Delsarte–Yudin and Cohn–Woo three-point bounds for 9 axes on ℝP⁵ with the Riesz repulsion 1/r^(3/2)

N = 9 undirected axes in ℝ⁶ act as classical particles. Two at an angle θ have the distance r = sin θ. The energy E sums 1/r^(3/2) over all 36 pairs, and E₀ is its minimum.

Bounds are rounded outwards (lower ones down, upper ones up). The percentages that pairs and triples leave or close come from the printed bounds.

With t = cos²θ, a pair has f(t) = 1/(1 − t)^(3/4). The zonal polynomials of ℝP⁵ are P₁ = (6t − 1)/5, P₂ = (80t² − 48t + 3)/35, P₃ = (112t³ − 120t² + 30t − 1)/21, P₄ = (2304t⁴ − 3584t³ + 1680t² − 240t + 5)/165, … By the addition theorem, each structure factor S_k = 1 + (2/9) Σ_pairs P_k(t) is a sum of squares. For h = Σ c_k P_k,
E = 40.5 c₀ − 4.5 h(1) + Σ_pairs (f − h) + 4.5 Σ_(k≥1) c_k S_k,
so E₀ ≥ 40.5 c₀ − 4.5 h(1) if h ≤ f and c₁, c₂, … ≥ 0.

Where should h touch f? The uniform moments are ⟨t^j⟩ = 1/6, 1/16, … If S₁ to S_m vanished, a particle's 8 partners would have Σ t^j = 9⟨t^j⟩ − 1 = 1/2, −7/16, … up to j = m. Rule m, the Gauss or Radau quadrature for these sums, puts w partners at each root t of a polynomial. As f's derivatives are nonnegative, its Hermite interpolant there is an h ≤ f. Each has c_k ≥ 0, and proves E₀ ≥ 4.5 Σ w f. The last column is the rule's own 1 + Σ w P_(m+1)(t), which no real configuration can make negative. All entries are calculated from the unrounded t and w.
m | polynomial | t (w) | f(t) | lower bound | S_(m+1)
1 | 16t − 1 | 1/16 (8) | 1.050 | 37.7854 | 1.1
At m = 2, the rule has a root outside (0, 1). Rule 1 has S₃ = 1.2, S₄ = 0.79, S₅ = 1.2, S₆ = 0.88, S₇ = 1.1, and nothing negative up to k = 12, so by duality those degrees add nothing.

The tangent at t = 0.05 is, to 5 decimals,
h = 1.03922 + 0.82044(t − 0.05)
= 0.9982 + 0.82044t
= 1.13494 + 0.6837 P₁.
Here f − h = (t − 0.05)² f⁽²⁾(ξ)/2 ≥ 0, h(1) = 1.8186 and E₀ ≥ 37.781.

Rule 1 needs equiangular axes with Σ_z (x·z)(z·y) = (3/2) x·y. Among the 7 triangles on a pair, positive minus negative products of cosines would number (−1/2)/√t = −2, so 2.5 would be positive, which isn't an integer. About one particle, each of its partners would see others at azimuthal cosines 0.2 (×2.5), −0.333 (×4.5), so (from the unrounded values) their structure factors on S⁴ would start 0, 0, 1.49, 0.98, 0.85, 1.3.

For three distinct particles x, y, z let u = x·y, v = x·z, p = y·z − uv and q = (1 − u²)(1 − v²). The zonal polynomials of the azimuths about x become Q₀ = 1, Q₁ = p, Q₂ = (5p² − q)/4, Q₃ = (7p³ − 3pq)/4, Q₄ = (21p⁴ − 14p²q + q²)/8, Q₅ = (33p⁵ − 30p³q + 5pq²)/8, … Averaged over triples, for i, j of the parity of k, M_k[i, j] = 7⟨u^i v^j Q_k⟩ + ⟨u^(i+j) (1 − u²)^k⟩ is positive semidefinite, by the same addition theorem, and the Gram determinant requires q ≥ p². A semidefinite program adds this up to total degree D, and interval arithmetic verifies its bound (D = 20 lost precision and is left out).
D | moments | nearest shells t (w) with w > 0.06, uncertified | lower bound | seconds
8 | 14 | 0.06 (8) | no gain | 0.1
12 | 33 | 0.06 (8) | no gain | 0.2
16 | 63 | 0.06 (8) | no gain | 0.6

The best of 1000 numerical descents has, numerically, 2 kinds of site (6 + 3). Its pairs lie at t = 0.004 (×6), 0.031 (×6), 0.035 (×6), 0.060 (×3), 0.100 (×3), 0.103 (×3), 0.112 (×6), 0.124 (×3), where f = 1.003, 1.024, 1.027, 1.048, 1.082, 1.085, 1.093, 1.104 (at the unrounded t). Its verified energy gives 37.7854 ≤ E₀ ≤ 37.8442. Random positions average 43.935, so the correlation energy (the amount that the upper bound saves) is 6.091. Pairs alone leave 0.97% of the correlation energy. Triples close 0% of that at D = 8, 0% at D = 12 and 0% at D = 16, leaving 0.97%.